Ground-state conditions on ⟨XX + YY⟩ for the spin-1/2 XY model in a field on a modulated square-octagon lattice, J = (0.6, 1, 0.5), h = 0.8

Spins 1/2 with Pauli matrices X, Y, Z sit on an infinite square-octagon lattice with a periodic pattern of couplings. Its 2D cell has eight sites (A1 to A4, B1 to B4), and B2(0,1) is B2 shifted by (0,1) cells. Each cell's twelve bonds form three symmetry classes:
class 1, J₁ = 0.6: A1–A2, A1–A4, A2–A3, A3–A4 (making squares)
class 2, J₂ = 1: B1–B2, B1–B3, B2–B4, B3–B4 (making squares)
class 3, J₃ = 0.5: A1–B1, A2–B2(0,1), A3–B4(1,1), A4–B3(1,0) (making dimers)
H = Σ J (XᵢXⱼ + YᵢYⱼ) − h Σ Zᵢ counts each bond once, with h = 0.8. Bound t₃, the mean of ⟨XX + YY⟩ over the class-3 bonds, from both sides, for every periodic state that has the least energy per site, e.

Bounds and ranges are rounded outwards (lower ends down, upper ends up), and a tiny safety margin can shift even round values. Widths and percentages come from the printed numbers.

Let t₁, t₂, t₃ be the means of ⟨XX + YY⟩ over each class and m(A), m(B) those of ⟨Z⟩ over each letter's sites. Then e = 0.3 t₁ + 0.5 t₂ + 0.25 t₃ − 0.4 m(A) − 0.4 m(B). Averaged over spin rotations about z, a bond has ⟨XX⟩ = ⟨YY⟩ = t/2. A ground state is stationary, ⟨[H, O]⟩ = 0 for any local O. It is also stable, ⟨P†[H, P]⟩ ≥ 0, as no local operator P can lower its energy (Bratteli–Kishimoto–Robinson). Both conditions are linear in the state, so they survive averaging over symmetries.

Call A1 site 0 and its neighbours A2, A4, B1 sites 1 to 3. Then
  [H, X₀]/2i = −0.8 Y₀ − 0.6 Z₀Y₁ − 0.6 Z₀Y₂ − 0.5 Z₀Y₃
  [H, Y₀]/2i = 0.8 X₀ + 0.6 Z₀X₁ + 0.6 Z₀X₂ + 0.5 Z₀X₃
For P = aX₀ + ibY₀, stability reads a²(0.8 m(A) − 0.6 t₁ − 0.25 t₃) + 2ab(−0.8) + b²(0.8 m(A) − 0.6 t₁ − 0.25 t₃) ≥ 0 for all real a and b. In particular a = ±b gives 1.6 m(A) − 1.2 t₁ − 0.5 t₃ − 1.6 ≥ 0 and 1.6 m(A) − 1.2 t₁ − 0.5 t₃ + 1.6 ≥ 0.

Any state bounds e from above. These repeat a unit along the given cell vectors, perhaps with commuting or disjoint gates on top, so that interval arithmetic can evaluate them on the infinite lattice.
optimized unit | repeated by | e ≤
eight unentangled spins | (1,0) (0,1) | −1.2076
eight spins with 12 commuting gates exp(−iθSᶻSᶻ), one a bond, in local axes | (1,0) (0,1) | −1.3045
one 16-site cluster | (1,1) (1,−1) | −1.3292
one 16-site cluster joined by three 4-site gates | (1,1) (1,−1) | −1.3379

The matrix ⟨P†Q⟩ over any list of operators is positive semidefinite in every state. A ground state averaged over symmetries keeps its energy, so entries can be equated under translations and 8 point operations, and many vanish or coincide by spin symmetries and time reversal. Optimizing over the remaining entries, or moments, is a semidefinite program, whose dual certificate is verified in interval arithmetic. Lists are centred on A1 and B1, with 1 included, and reach is the sum of an operator's sites' distances from the centre, in bonds. This positivity uses X, Y, Z to reach 3 (51+51); H's own bond strings to reach 5 (36+36); other Pauli strings on bonds to reach 3 (63+63); products of spins two steps apart to reach 2 (72+72). Stability uses X, Y, Z to reach 3 (51+51); bond strings to reach 1 (27+27). The equations come from those short products O of two listed operators whose commutator needs no new moment. Each row minimizes and maximizes t₃, and also e where no trial energy is assumed.
row | constraints | moments | equations | t₃ | width, of the possible 4 | e | seconds for t₃
1 | positivity, and e at most the unentangled state's | 1139 | 0 | −1.490 to −0.001 | 37% | ≥ −1.3814 | 2
2 | positivity, and e at most the best trial state's | 1139 | 0 | −1.218 to −0.574 | 16% | ≥ −1.3814 | 2
3 | positivity and stationarity, with no trial state | 1139 | 51 | −1.836 to 1.836 | 92% | −1.3809 to 1.3809 | 3
4 | row 3, and stability for P on one site | 1139 | 51 | −1.716 to 0.645 | 59% | −1.3809 to −0.7999 | 3
5 | row 3, and stability for sums of one-site operators | 1211 | 63 | −1.589 to 0.001 | 40% | −1.3809 to −0.7999 | 2
6 | row 5, with bond strings in those sums | 1443 | 111 | −1.243 to 0.001 | 31% | −1.3809 to −0.9235 | 5
7 | row 6 without stationarity | 1443 | 0 | −1.321 to 0.001 | 33% | −1.3814 to −0.9060 | 4
8 | row 6, and e at most the best trial state's | 1443 | 111 | −1.102 to −0.604 | 12% | ≥ −1.3809 | 5
9 | row 8 with longer lists | 3228 | 196 | −1.031 to −0.639 | 9.8% | ≥ −1.3666 | 34

Row 9 takes X, Y, Z to reach 5 (123+123); three-spin products to reach 2 (81+81) for positivity and X, Y, Z to reach 4 (84+84) for stability. The trial energy alone (row 2) leaves a window of 0.644, stability and stationarity alone (row 6) leave 1.244, and together (row 8) they leave 0.498. With no wavefunction at all, the conditions prove e ≤ −0.9235, which is weaker than even the unentangled state.

The rows' certificates aren't printed. Row 9 gives the best lower bound on e, and a trial state the best upper one. So −1.3666 ≤ e ≤ −1.3379, which is 0.1303 to 0.1590 below the unentangled state's −1.2076. Diagonalizing 16 sites with periods (1,1) (1,−1) gives an uncertified −1.3590.
The result is −1.031 ≤ t₃ ≤ −0.639, from row 9. The unentangled state has −0.839, and the best trial state has −0.830. Row 8 also bounds other symmetry-averaged means:
mean | proved range
t₁ | −1.250 to −0.669
t₂ | −1.324 to −1.014
m(A) | 0.167 to 0.602
XX on A1–A3 (2 steps apart) | 0.263 to 0.534
XX on A1–B2 (2 steps apart) | 0.246 to 0.478
XX on A1–B4 (3 steps apart) | −0.502 to −0.141

At other fields, row 6 needs no trial state to give:
h | t₃ | e | width of e's range, relative to its lower end
0.2 | −1.685 to 0.001 | −1.2784 to −0.5262 | 59%
0.4 | −1.546 to 0.001 | −1.2973 to −0.6146 | 53%
0.6 | −1.388 to 0.001 | −1.3310 to −0.7552 | 43%
1 | −1.113 to −0.002 | −1.4475 to −1.0825 | 25%
1.2 | −0.983 to −0.109 | −1.5318 to −1.2513 | 18%
1.6 | −0.677 to −0.070 | −1.7531 to −1.6437 | 6.2%